Stretching zero-point energy of HCaF

Consider the 2 bonds of HCaF, leaving out all other motion: 1 is Ca–F (1.991 Å, a = 1.51 Å⁻¹); 2 is Ca–H (2.036 Å, a = 1.04 Å⁻¹). With Δrᵢ a bond's extension and aᵢ its Morse parameter, let xᵢ = aᵢΔrᵢ ∈ ℝ, pᵢ = −i∂/∂xᵢ and yᵢ = 1 − exp(−xᵢ). Wilson's kinetic matrix and B3LYP/def2-TZVPP force constants, rounded and without couplings under 0.4%, give symmetric matrices g and f. In cm⁻¹, H = p·gp + y·fy, with

p·gp = 2.99p₁² + 18.5p₂² − p₁p₂,
y·fy = 27100y₁² + 22300y₂² + 4000y₁y₂.

Bound its lowest eigenvalue E. All claims are about this model, not about experiment.

Bounds, including any figure marked "at least" or "at most", are rounded outwards (lower ones down, upper ones up); within lower bounds, ε and d·η/2 are rounded up, and the bonds' energies down. The percentages below come from the printed numbers.

Uncoupled, each bond would be a Morse oscillator with energy √(gᵢᵢfᵢᵢ) − gᵢᵢ/4, in all 283.908 + 637.676 = 921.584. Since |2gᵢⱼpᵢpⱼ| ≤ ε(gᵢᵢpᵢ² + gⱼⱼpⱼ²) for ε = |gᵢⱼ|/√(gᵢᵢgⱼⱼ), and likewise for f, paying for the cross terms leaves the shares (0.932, 0.932) of the gᵢᵢ and (0.918, 0.918) of the fᵢᵢ. So E ≥ 262.6 + 589.8 = 852.4, and with one quantum in bond 1 the next level is at least 1373.42.

Completing a square with any vector field F(x) gives p·gp ≥ div F − F·g⁻¹F. Take F = N(y − η) for a matrix N with diagonal d, so that div F = Σdᵢ(1 − yᵢ), and put η = f⁻¹d/2. What remains is a quadratic form, and

E ≥ tr N − d·η/2 whenever f − Nᵀg⁻¹N ⪰ 0.

For N = diag(280.8, 637.5) that matrix has the pivots 609, 2.18, and E ≥ 918.3 − 5.03. The choice N = √(gf) makes the matrix vanish. Its trace is half the sum of the harmonic frequencies 567.1, 1282.5, which before their rounding is at least 924.7765. It has d = (283.14, 641.63) and η = (0.00419, 0.0140), whose unrounded values give d·η/2 ≤ 5.0881. A rounded version that passes the test exactly is N = [283.14, −5.59; 25.36, 641.63], which gives 919.682.

From above, take the product of exp(−bᵢ(1 − mᵢ)xᵢ + bᵢyᵢ), with b = (95.2, 34.72) and means ⟨y⟩ = m = (0.00422, 0.014). Its energy is 458.39 (kinetic) + 458.38 (variances) + 5.09 (m·fm). Ritz's method multiplies it by polynomials in y. Each distance below is to the best opposite bound, 919.694798 or 919.694815, relative to the anharmonic correction 5.0881.

method | bound | distance | time
N diagonal | ≥ 913.27 | 126% | 10 ms
N full (4 entries) | ≥ 919.6884 | 0.13% | 2 ms
degree 0 (1 function) | ≤ 921.9 | 43% | 10 ms
degree 2 (6 functions) | ≤ 919.720 | 0.50% | 10 ms
degree 4 (15 functions) | ≤ 919.69503 | 0.0046% | 10 ms
degree 6 (28 functions) | ≤ 919.694815 | 0.00033% | 10 ms

Temple's inequality, with the variance 0.007394 at degree 6 and the next level's bound 1373.42, gives E ≥ 919.694798. That beats the full N. So 919.694798 ≤ E ≤ 919.694815 for HCaF, and the uncoupled value is too high by at least 1.8.

Relative to the diagonal, bonds 1 and 2 are coupled by −0.067 in g and 0.081 in f, and their y's have correlation −0.068 in the Ritz state. Ignoring it costs at most 6.5 from below (N diagonal) and at most 2.3 from above (a product).

For other masses, recalculate the full N, and the Ritz value at degree 6 with b and m adapted to the new g. A deuteron on bond 2 makes g₂₂ = 9.46 and 738.3524 ≤ E ≤ 738.3596.

Gaps and ratios use the printed bounds unless stated. Intermediate decimals and uncertified values are each rounded from full precision. The final lower bound is from Temple's inequality. The rounded N that is printed proves less.